Blume–Capel model on the lattice of corner-sharing octahedra, with J₁, J₂′ and D

The infinite lattice of corner-sharing octahedra consists of the integer points (x, y, z) with exactly one odd coordinate, with metric R² = x² + y² + z². Each site has a spin S = 0 or ±1, and H = Σ J SᵢSⱼ + Σ D Sᵢ², counting each pair once, with couplings labelled by symmetry class.

class | R² | example | pairs per site
1 | 2 | (1,0,0) to (0,1,0) | 4
2′ | 4 | (−1,0,0) to (1,0,0), ends share 4 class-1 neighbours | 1

Bound the ground-state energy per site, E₀, for (J₁, J₂′, D) = (2, −1, 3), (2, 1, 4), (20, 21, 7) and (3, 2, 1).

With spatial averages Q = ⟨S²⟩ and C = ⟨SᵢSⱼ⟩, the energy per site is E = 4J₁C₁ + J₂′C₂′ + DQ. An inequality that holds in every state of a small cluster can be averaged over all the cluster's symmetry images. That makes it a linear constraint on these moments in any configuration, periodic or not. Below, a, b, c, … are the values on a cluster's sites, in order, and brackets give the classes of their pairs. Each step adds a constraint that the last optimum violates, and minimizes E again. The steps were picked from a wider search, with the final certificate known.

For (2, −1, 3), E = 3Q + 8C₁ − C₂′. Term by term, E ≥ −9 at the moments (Q, C₁, C₂′) = (0, −1, 1).
On the pair a (−1,0,0), b (1,0,0) [in class 2′], the integer N = a−b has ⟨N⟩ = 0 and ⟨N²⟩ = 2Q − 2C₂′, so N(N−1) ≥ 0 gives L₁ = Q − C₂′ ≥ 0. It was −1 at the last optimum; now linear programming gives E ≥ −8 at (0, −1, 0).
On (1,0,0), (0,1,0) [in class 1], a² + b² + 2ab ≥ 0 in all 3² states, so L₂ = Q + C₁ ≥ 0. It was −1; now E ≥ −6 at (1, −1, 1).
On the equilateral triangle a (1,0,0), b (0,1,0), c (0,0,1) [all pairs in class 1], a² + b² + c² + 2ab + 2ac + 2bc ≥ 0 in all 3³ states, so L₃ = Q + 2C₁ ≥ 0. It was −1; now E ≥ −2 at (1, −1/2, 1).
On the sites of L₃, ab + ac + bc ≥ −1 in all 3³ states, so L₄ = 1 + 3C₁ ≥ 0. It was −1/2; now E ≥ −4/3 at (2/3, −1/3, 2/3).
The certificate is E + 4/3 = L₁ + 2L₃ + (4/3)L₄, in which no term is negative. From above, a search of periodic cells suggests S = −1 at (1,0,0); S = +1 at (0,0,1); otherwise S = 0, with periods (2,0,0), (0,2,0), (0,0,2) (3-site cell). Per cell SᵢSⱼ sums to −4 over 12 and 2 over 3 pairs, which matches the optimum, so E₀ = −4/3.
Relative to the ordering energy (a uniformly random configuration’s energy minus this one’s), 2 + 4/3 = 10/3, the gap went 230%, 200%, 140%, 20%, 0, and dropping one constraint reopens it to 10% (L₁), 20% (L₃) or 20% (L₄). For general couplings the multipliers are −J₂′ on L₁, J₂′ + D on L₃ and (4J₁ − 2J₂′ − 2D)/3 on L₄. Varying D alone, the proof holds for 1 ≤ D ≤ 5. Below 1 the structure is beaten by S = +1 where x ≡ 1 mod 2; otherwise S = −1 (3-site cell), with moments (1, −1/3, 1). Above 5 it is beaten by S = 0 everywhere, with moments (0, 0, 0).

For (2, 1, 4), E = 4Q + 8C₁ + C₂′. With L₁ to L₄, E ≥ −1 at (0, 0, −1).
On (−1,0,0), (1,0,0), (0,1,0) [ac, bc in class 1; ab in 2′], a² + b² + 2ab + ac + bc ≥ 0 in all 3³ states, so L₅ = Q + C₁ + C₂′ ≥ 0. It was −1; now E ≥ −1/3 at (2/3, −1/3, −1/3).
On the tetrahedron a (−1,0,0), b (1,0,0), c (0,1,0), d (0,0,1), add these lines, whose means follow the arrows:
  2(c² + d²) + a² + b² → 6Q
  4cd + 3(ac + ad + bc + bd) → 16C₁
  2ab → 2C₂′
Over 3⁴ states the least sum is 0, so L₆ = 3Q + 8C₁ + C₂′ ≥ 0. It was −1; now E ≥ 0 at (0, 0, 0).
The certificate is E = L₆ + Q. Take S = 0 everywhere. Per cell SᵢSⱼ sums to 0 over 12 and 0 over 3 pairs, which matches the optimum, so E₀ = 0.
Relative to the ordering energy, 8/3, the gap went 38%, 13%, 0, and dropping one constraint reopens it to 13% (L₆). For general couplings the multipliers are (J₁ − 2J₂′)/2 on L₁, J₁/2 on L₆ and J₂′ + D − 2J₁ on Q. Varying J₂′ alone, the proof holds for 0 ≤ J₂′ ≤ 1. Below 0 the structure is beaten by S = −1 at (1,0,0); S = +1 at (0,0,1); otherwise S = 0, with periods (2,0,0), (0,2,0), (0,0,2) (3-site cell), with moments (2/3, −1/3, 2/3).

For (20, 21, 7), E = 7Q + 80C₁ + 21C₂′. With L₁ to L₆, E ≥ −216/7 at (1, −2/7, −5/7).
On the sites of L₅, ab + ac + bc ≥ −1 in all 3³ states, so L₇ = 1 + 2C₁ + C₂′ ≥ 0. It was −2/7; now E ≥ −80/3 at (1, −1/3, −1/3).
On the regular octahedron a (0,0,−1), b (0,−1,0), c (−1,0,0), d (1,0,0), e (0,1,0), f (0,0,1), add:
  a² + b² + c² + d² + e² + f² → 6Q
  2(ab + ac + ad + ae + bc + bd + bf + ce + cf + de + df + ef) → 24C₁
  2(af + be + cd) → 6C₂′
Over 3⁶ states the least sum is 0, so L₈ = Q + 4C₁ + C₂′ ≥ 0. It was −2/3; now E ≥ −14 at (1, 0, −1).
The certificate is E + 14 = 20L₈ + 13(1 − Q) + (1 + C₂′). Take S = −1 where x + y + z ≡ 1 mod 4; otherwise S = +1 (6-site cell). Per cell SᵢSⱼ sums to 0 over 24 and −6 over 6 pairs, which matches the optimum, so E₀ = −14.
Relative to the ordering energy, 14/3 + 14 = 56/3, the gap went 90%, 68%, 0, and dropping one constraint reopens it to 68% (L₈). The simpler choice of S = −1 at (1,0,0); S = +1 at (0,0,1); otherwise S = 0, with periods (2,0,0), (0,2,0), (0,0,2) (3-site cell) has moments (2/3, −1/3, 2/3), so the certificate's nonzero terms are 1 − Q = 1/3 and 1 + C₂′ = 5/3, and it lies 13·(1/3) + 5/3 = 6 above the lower bound.

For (3, 2, 1), E = Q + 12C₁ + 2C₂′. With L₁ to L₈, E ≥ −7/3 at (1, −1/3, 1/3).
The certificate is E + 7/3 = (4/3)L₄ + 2L₈ + (1 − Q). Take S = −1 at (0,1,0), (0,0,1), (0,1,2); otherwise S = +1, with periods (2,2,0), (2,0,2), (0,2,2) (6-site cell). Per cell SᵢSⱼ sums to −8 over 24 and 2 over 6 pairs, which matches the optimum, so E₀ = −7/3.
Relative to the ordering energy, 2/3 + 7/3 = 3, dropping one constraint reopens the gap to 22% (L₄) or 44% (L₈). As C₂′ = 1/3 − (4/3)L₄ + L₈ + (1 − Q), any configuration within ε of E₀ has 1/3 − ε ≤ C₂′ ≤ 1/3 + ε.

The searches whose results were kept took 0.1 s, with candidate clusters and inequalities already listed.